Closed-walk bounds for the Γ-matrix Kitaev model on a five-coordinated tetragonal net, K = (3, 2, 3)

Spins 3/2, each with five anticommuting Hermitian matrices Γ that square to 1, sit on an infinite five-coordinated tetragonal net. Its 3D cell has eight sites (A1 to A8), and A7(−1,−1,1) is A7 shifted by (−1,−1,1) cells. Each cell's 20 bonds form three symmetry classes:
class 1, K₁ = 3: A1–A2, A1–A8, A2–A5, A3–A4, A3–A7(−1,−1,1), A4–A6(−1,−1,0), A5–A8(0,0,1), A6–A7 (making chains)
class 2, K₂ = 2: A1–A4, A1–A7(−1,0,1), A2–A3, A2–A6(0,−1,0), A3–A8(0,−1,0), A4–A5(−1,0,0), A5–A7(0,0,1), A6–A8 (making squares)
class 3, K₃ = 3: A1–A3(0,0,−1), A2–A4(1,0,−1), A5–A6, A7–A8(1,0,0) (making dimers)
A site uses a different Γ for each of its bonds in H = Σ K ΓᵢΓⱼ. Bound the ground-state energy per site, e, without assuming a flux sector.

Bounds are rounded outwards (lower ones down, upper ones up). Gaps come from the printed bounds.

Kitaev's mapping turns H into free Majorana fermions with conserved bond signs uᵢⱼ = −uⱼᵢ = ±1. For the best signs, e = −⟨|ε|⟩/2, averaged over the eigenvalues ε of Mᵢⱼ = iKuᵢⱼ. Row sums show |ε| ≤ 13. The moments μₙ = ⟨εⁿ⟩ count closed walks, and odd loops cancel against their reverses. Let w₁, w₂, w₃, w₄, w₅, w₆ be the mean product of iu around these loops, from −1 (π flux) to 1:
w₁: A1–A2–A3–A4, four squares a cell
w₂: A2–A3–A8(0,−1,0)–A6(0,−1,0), two squares a cell
w₃: A2–A5–A6–A7–A5(0,0,−1)–A4(1,0,−1), eight hexagons a cell
w₄: A1–A4–A5(−1,0,0)–A6(−1,0,0)–A7(−1,0,0)–A8, eight hexagons a cell
w₅: A1–A8–A6–A5–A8(0,0,1)–A7(−1,0,1), eight hexagons a cell
w₆: A1–A2–A6(0,−1,0)–A8(0,−1,0)–A3–A4, eight hexagons a cell
With ΣK² = 35 at A1,
  μ₂ = 35
  μ₄ = 2175 + 144w₁ + 32w₂
  μ₆ = 161255 + 24624w₁ + 5952w₂ + 3888w₃ + 3888w₄ + 3888w₅ + 1728w₆
  μ₈ = 13079871 + 3231072w₁ + 826496w₂ + 860544w₃ + 860544w₄ + 860544w₅ + 414720w₆ + 616644v
where −1 ≤ v ≤ 1 averages the 154 further loops a cell that 8 steps can trace.

Cauchy–Schwarz gives e ≥ −√μ₂/2 ≥ −2.9581. An even polynomial that touches t = |ε| from above at 4 and 9 uses more:
  265680 + 26365t² − 230t⁴ + t⁶ − 158184t = (t − 4)²(t − 9)²(205 + 26t + t²) ≥ 0.
Averaging gives 158184⟨|ε|⟩ ≤ 849460 − 8496w₁ − 1408w₂ + 3888w₃ + 3888w₄ + 3888w₅ + 1728w₆, which is at most 872756, at w₁ = −1, w₂ = −1, w₃ = 1, w₄ = 1, w₅ = 1 and w₆ = 1. So e ≥ −218189/79092 > −2.7587.

For a trial sector, take u = 1 along each bond as listed, but −1 on A1–A7(−1,0,1), A4–A5(−1,0,0), A6–A8 and A7–A8(1,0,0), repeated in every cell. Then w₁ = −1, w₂ = −1, w₃ = −1, w₄ = 1, w₅ = 1 and w₆ = 1, and this sector has μ₄ = 1999 and μ₆ = 136295. Hölder's inequality gives e ≤ −√(μ₂³/μ₄)/2 ≤ −2.3156, and polynomials under |ε| of degree 8 and 32 give −2.5583 and −2.6575. An uncertified band sum is −2.6657.

Any even polynomial above |ε| on [0, 13] bounds e from below once every loop is given its worst flux. A linear program picks one of each degree, and Sturm's theorem checks it. The last two columns describe the uncertified optimum, and like the gap they use the loop relations.
degree | loop types | e ≥ | with loop relations | relative gap to −2.6575 | touches at t | w₁, w₂, w₃, w₄
2 | 0 | −2.9581 | −2.9581 | 11% | 5.9 | –
4 | 2 | −2.8599 | −2.8599 | 7.6% | 5.4, 13.0 | −1, −1
6 | 6 | −2.7581 | −2.7297 | 2.7% | 3.7, 8.5 | −1, −1, −1, 1
8 | 28 | −2.7530 | −2.7200 | 2.4% | 3.6, 8.3, 13.0 | −1, −1, −1, 1
10 | 208 | −2.7528 | −2.6949 | 1.4% | 3.0, 6.8, 9.3 | −0.91, −0.91, −0.91, 1
Loops of types 1 and 3 merge into one of type 5, whose sign is their product. That relation requires −w₁ + w₃ + w₅ ≤ 1. Without the relations, the optimum at degree 6 has w₁ = −1, w₃ = 1 and w₅ = 1, which makes the left side 3.

The best lower bound is the table's entry for degree 10 with loop relations, from a separate polynomial that isn't printed. So −2.6949 ≤ e ≤ −2.6575. At degree 10 with the loop relations, w₁ ≥ 0.34 would force e ≥ −2.6571, so over 33% of those squares have π flux. The 0.0374 between the bounds is too wide for this energy argument to fix the sign of w₁, w₂ or w₃. Only w₁, w₂ and w₃ were tested in this way.